The band edge of a layered potential

(a) A particle on the line has H = −d²/dx² + V (ħ²/2m = 1). V is periodic, and each period has layers of widths w = (1/4, 1/2, 1/4) and heights h = (0, 6, 1). Enclose the bottom E₀ of the spectrum.
(b) As in (a), with h = (0, 10, 1).
(c) As in (a), with h = (0, 16, 1).

Bounds are rounded outwards (lower ones down, upper ones up), the free gap is rounded down, and the rank-one test's sum is rounded up. Percentages come from the rounded numbers as printed.

(a) The bottom belongs to a periodic function, and H ≥ V + W′ − W² for any W. The mean of V is μ = (3 + 1/4) = 13/4, an upper bound. With W′ = μ − V, W passes the interfaces at 0, 13/16, −9/16, 0 plus a constant, so centring it gives E₀ ≥ 13/4 − (11/16)² = 711/256 > 2.77734.

On one period −d²/dx² ≥ Δ(1 − |1⟩⟨1|), with Δ ≤ 4π²/(Σw)², the free gap, and |1⟩ the normalized constant. By Cauchy–Schwarz, H ≥ E if E < Δ and Σw/(h + Δ − E) ≤ Σw/Δ. Here 4π² > 39 = Δ, and E = 61/20 passes the rank-one test: 5/719 + 10/839 + 5/739 ≤ 0.025639 ≤ 1/39. So E₀ ≥ 61/20 = 3.05.

For an upper bound let g be periodic with mean zero and g″ = V − μ, so that ∫Vg = −∫g′². At depth t in each layer, the first-order correction is
  g = 11/128 + 3t/32 − 13t²/8: ∫g′² = 469/12288, ∫g² = 2279/1966080
  g = 1/128 − 23t/32 + 11t²/8: ∫g′² = 487/6144, ∫g² = 973/491520
  g = −1/128 + 21t/32 − 9t²/8: ∫g′² = 171/4096, ∫g² = 547/655360
In all ∫g′² = 163/1024, ∫g² = 651/163840 and ∫(V − μ)g² = −33/163840. So 1 + g gives E₀ ≤ 13/4 + (−163/1024 − 33/163840)/(1 + 651/163840) < 3.09125.

So 3.05000 ≤ E₀ ≤ 3.09125, a gap of 26% of the depth below V's mean (0.159). Numerically (uncertified) E₀ ≈ 3.091210. On the same scale the lower bounds 2.77734 and 3.05000 miss it by 197% and 26%, and the upper bounds 3.25000 and 3.09125 by 100% and 0.025%.

(b) The mean of V is μ = (5 + 1/4) = 21/4, an upper bound. With W′ = μ − V, W passes the interfaces at 0, 21/16, −17/16, 0 plus a constant, so centring it gives E₀ ≥ 21/4 − (19/16)² = 983/256 > 3.8398.

Here 4π² > 39 = Δ, and E = 14/3 passes the rank-one test: 3/412 + 3/266 + 3/424 ≤ 0.0256353 ≤ 1/39. So E₀ ≥ 14/3 > 4.6666.

At depth t in each layer, the first-order correction is
  g = 19/128 + 3t/32 − 21t²/8: ∫g′² = 471/4096, ∫g² = 2117/655360
  g = 1/128 − 39t/32 + 19t²/8: ∫g′² = 1447/6144, ∫g² = 2893/491520
  g = −1/128 + 37t/32 − 17t²/8: ∫g′² = 1489/12288, ∫g² = 5249/1966080
In all ∫g′² = 483/1024, ∫g² = 1931/163840 and ∫(V − μ)g² = −57/163840. So 1 + g gives E₀ ≤ 21/4 + (−483/1024 − 57/163840)/(1 + 1931/163840) < 4.7835.

So 4.6666 ≤ E₀ ≤ 4.7835, a gap of 25% of the depth below V's mean (0.467). Numerically (uncertified) E₀ ≈ 4.78313. On the same scale the lower bounds 3.8398 and 4.6666 miss it by 202% and 25%, and the upper bounds 5.2500 and 4.7835 by 100% and 0.079%.

(c) The mean of V is μ = (8 + 1/4) = 33/4, an upper bound. With W′ = μ − V, W passes the interfaces at 0, 33/16, −29/16, 0 plus a constant, so centring it gives E₀ ≥ 33/4 − (31/16)² = 1151/256 > 4.4960.

Here 4π² > 39 = Δ, and E = 27/4 passes the rank-one test: 1/129 + 2/193 + 1/133 ≤ 0.0256335 ≤ 1/39. So E₀ ≥ 27/4 = 6.75.

At depth t in each layer, the first-order correction is
  g = 31/128 + 3t/32 − 33t²/8: ∫g′² = 1263/4096, ∫g² = 5433/655360
  g = 1/128 − 63t/32 + 31t²/8: ∫g′² = 3847/6144, ∫g² = 7693/491520
  g = −1/128 + 61t/32 − 29t²/8: ∫g′² = 3913/12288, ∫g² = 14501/1966080
In all ∫g′² = 1283/1024, ∫g² = 5131/163840 and ∫(V − μ)g² = −93/163840. So 1 + g gives E₀ ≤ 33/4 + (−1283/1024 − 93/163840)/(1 + 5131/163840) < 7.0346.

So 6.7500 ≤ E₀ ≤ 7.0346, a gap of 23% of the depth below V's mean (1.22). Numerically (uncertified) E₀ ≈ 7.03173. On the same scale the lower bounds 4.4960 and 6.7500 miss it by 208% and 23%, and the upper bounds 8.2500 and 7.0346 by 100% and 0.24%.